Ising model on the tetragonal hyperhoneycomb net, with J₁, J₁′, J₂, J₂′ and J₂″

The infinite tetragonal hyperhoneycomb net has sites (0,1,−1), (0,0,0), (0,0,2), (1,0,3), repeated with periods (2,0,0), (0,2,0) and (1,1,6), with metric R² = 3x² + 3y² + z². Each site has a spin σ = ±1, and H = Σ J σᵢσⱼ, counting each pair once, with couplings labelled by symmetry class.

class | R² | example | pairs per site
1 | 4 | (0,1,−1) to (0,0,0), Δz = ±1 | 1
1′ | 4 | (0,0,0) to (0,0,2), Δz = ±2 | 1/2
2 | 12 | (0,0,0) to (1,0,3), Δz = ±3 | 2
2′ | 12 | (0,0,0) to (0,2,0), ends share 1 class-1 neighbour | 1
2″ | 12 | (0,0,0) to (2,0,0) | 1

Bound the ground-state energy per site, E₀, for (J₁, J₁′, J₂, J₂′, J₂″) = (−3, 1, −1, −1, 1), (4, 1, 1, 3, −2), (−8, −3, −1, 9, 6) and (4, −1, 2, 1, 1).

With spatial averages C = ⟨σᵢσⱼ⟩, the energy per site is E = J₁C₁ + (1/2)J₁′C₁′ + 2J₂C₂ + J₂′C₂′ + J₂″C₂″. An inequality that holds in every state of a small cluster can be averaged over all the cluster's symmetry images. That makes it a linear constraint on these moments in any configuration, periodic or not. Below, a, b, c, … are the values on a cluster's sites, in order, and brackets give the classes of their pairs. Each step adds a constraint that the last optimum violates, and minimizes E again. The steps were picked from a wider search, with the final certificate known.

For (−3, 1, −1, −1, 1), E = −3C₁ + (1/2)C₁′ − 2C₂ − C₂′ + C₂″. Term by term, E ≥ −15/2 at the moments (C₁, C₁′, C₂, C₂′, C₂″) = (1, −1, 1, 1, −1).
On the equilateral triangle a (0,0,0), b (2,0,0), c (1,0,3) [ac, bc in class 2; ab in 2″], ⟨(a+b−c)²⟩ = 3 − 4C₂ + 2C₂″ ≥ 1, as the sum is odd, so L₁ = 1 − 2C₂ + C₂″ ≥ 0. It was −2 at the last optimum; now linear programming gives E ≥ −11/2 at (1, −1, 1, 1, 1).
On the triangle a (0,1,−1), b (0,0,0), c (0,0,2) [ab in 1; bc in 1′; ac in 2], (b+c−a)² ≥ 1 gives L₂ = 1 − C₁ + C₁′ − C₂ ≥ 0. It was −2; now E ≥ −5 at (1, 0, 0, 1, −1).
The certificate is E + 5 = (3/4)L₁ + (1/2)L₂ + (5/2)(1 − C₁) + (1 − C₂′) + (1/4)(1 + C₂″), in which no term is negative. From above, a search of periodic cells suggests σ = −1 only at (0,1,−1), (0,0,0), (0,2,0), (0,0,2), (2,0,2), (1,0,3), (3,0,3), (1,0,5), with periods (1,1,6), (4,0,0), (0,4,0) (16-site cell). Per cell 0 of 16, 4 of 8, 16 of 32, 0 of 16 and 16 of 16 pairs are antiparallel, which matches the optimum, so E₀ = −5.
Relative to the ordering energy (a uniformly random configuration’s energy minus this one’s), 5, the gap went 50%, 10%, 0, and dropping one constraint reopens it to 30% (L₁) or 10% (L₂). For general couplings the multipliers are (−J₁′ − 4J₂)/4 on L₁, J₁′/2 on L₂, (−2J₁ − J₁′)/2 on (1 − C₁), −J₂′ on (1 − C₂′) and (J₁′ + 4J₂ + 4J₂″)/4 on (1 + C₂″). Varying J₂′ alone, the proof holds for J₂′ ≤ 0.

For (4, 1, 1, 3, −2), E = 4C₁ + (1/2)C₁′ + 2C₂ + 3C₂′ − 2C₂″. With L₁ and L₂, E ≥ −23/2 at (−1, −1, −1, −1, 1).
On (0,1,−1), (0,0,0), (0,2,0) [ab, ac in 1; bc in 2′], (a+b+c)² ≥ 1 gives L₃ = 1 + 2C₁ + C₂′ ≥ 0. It was −2; now E ≥ −15/2 at (0, −1, −1, −1, 1).
On (0,1,−3), (0,0,0), (0,2,0) [ab, ac in 2; bc in 2′], (a+b+c)² ≥ 1 gives L₄ = 1 + 2C₂ + C₂′ ≥ 0. It was −2; now E ≥ −11/2 at (−1, −1, −1, 1, 1).
On the sites of L₂, (a+b+c)² ≥ 1 gives L₅ = 1 + C₁ + C₁′ + C₂ ≥ 0. It was −2, but (0, −1, 0, −1, 1) still reaches −11/2.
On the rectangle a (2,0,0), b (0,0,0), c (0,0,2), d (2,0,2) [bc, da in 1′; cd in 2′; ab in 2″], one of a = b, b ≠ c, c ≠ d, d ≠ a must fail. Their failure rates obey (1 − C₂″)/2 + 2(1 + C₁′)/2 + (1 + C₂′)/2 ≥ 1, or L₆ = 2 + 2C₁′ + C₂′ − C₂″ ≥ 0. It was −2; now E ≥ −31/6 at (−1/3, −1/3, −1/3, −1/3, 1).
On a (0,−1,−1), b (2,−1,−1), c (0,1,−1), d (2,1,−1), e (0,0,0), f (2,0,0), g (0,0,2), k (2,0,2), add these lines, whose means follow the arrows:
  ae + bf + ce + df → 4C₁
  2(eg + fk) → 4C₁′
  2(ag + bk + cg + dk) → 8C₂
  2gk + ac + bd → 4C₂′
  −2(ab + cd + ef) → −6C₂″
Over 2⁸ states the least sum is −10, so L₇ = 5 + 2C₁ + 2C₁′ + 4C₂ + 2C₂′ − 3C₂″ ≥ 0. It was −4/3; now E ≥ −5 at (0, 0, 0, −1, 1).
The certificate is E + 5 = (15/8)L₃ + (3/4)L₄ + (1/8)L₆ + (1/8)L₇ + (3/2)(1 − C₂″). Take σ = −1 only at (0,1,−1), (2,1,−1), (0,0,0), (2,0,0), (0,0,2), (0,2,2), (1,0,3), (1,2,3), with periods (1,1,6), (4,0,0), (0,4,0) (16-site cell). Per cell 8 of 16, 4 of 8, 16 of 32, 16 of 16 and 0 of 16 pairs are antiparallel, which matches the optimum, so E₀ = −5.
Relative to the ordering energy, 5, the gap went 130%, 50%, 10%, 10%, 3.3%, 0, and dropping one constraint reopens it to 70% (L₃), 10% (L₄) or 3.3% (L₇). Dropping just L₆ costs nothing. The simpler choice of σ = −1 only where z ≡ 0 mod 2 (4-site cell) has moments (−1, 1, −1, 1, 1), so the certificate's nonzero term is L₆ = 4, and it lies (1/8)·4 = 1/2 above the lower bound.

For (−8, −3, −1, 9, 6), E = −8C₁ − (3/2)C₁′ − 2C₂ + 9C₂′ + 6C₂″. With L₁ to L₇, E ≥ −49/2 at (1, 1, 0, −1, −1).
On the sites of L₃, (b+c−a)² ≥ 1 gives L₈ = 1 − 2C₁ + C₂′ ≥ 0. It was −2; now E ≥ −33/2 at (0, 1, 0, −1, −1).
The certificate is E + 33/2 = L₁ + 4L₈ + (3/2)(1 − C₁′) + 5(1 + C₂′) + 5(1 + C₂″). Take σ = −1 only where x − y ≡ 0, 3 mod 4 (8-site cell). Per cell 4 of 8, 0 of 4, 8 of 16, 8 of 8 and 8 of 8 pairs are antiparallel, which matches the optimum, so E₀ = −33/2.
Relative to the ordering energy, 33/2, the gap went 48%, 0, and dropping one constraint reopens it to 12% (L₁) or 48% (L₈). As C₁ = −(1/2)L₈ + (1/2)(1 + C₂′), any configuration within ε of E₀ has −(1/8)ε ≤ C₁ ≤ (1/10)ε.

For (4, −1, 2, 1, 1), E = 4C₁ − (1/2)C₁′ + 4C₂ + C₂′ + C₂″. With L₁ to L₈, E ≥ −17/2 at (−1, 1, −1, 1, −1).
On the sites of L₁, (a+b+c)² ≥ 1 gives L₉ = 1 + 2C₂ + C₂″ ≥ 0. It was −2; now E ≥ −13/2 at (−1, 1, −1, 1, 1).
The certificate is E + 13/2 = L₃ + L₉ + 2(1 + C₁) + (1/2)(1 − C₁′) + 2(1 + C₂). Take σ = −1 only where z ≡ 0 mod 2 (4-site cell). Per cell 4 of 4, 0 of 2, 8 of 8, 0 of 4 and 0 of 4 pairs are antiparallel, which matches the optimum, so E₀ = −13/2.
Relative to the ordering energy, 13/2, the gap went 31%, 0, and dropping one constraint reopens it to 31% (L₉). Dropping just L₃ costs nothing. For general couplings the multipliers are J₂′ on L₃, J₂″ on L₉, J₁ − 2J₂′ on (1 + C₁), −J₁′/2 on (1 − C₁′) and 2J₂ − 2J₂″ on (1 + C₂). Varying J₂″ alone, the proof holds for 0 ≤ J₂″ ≤ 2.

The searches whose results were kept took 0.6 s.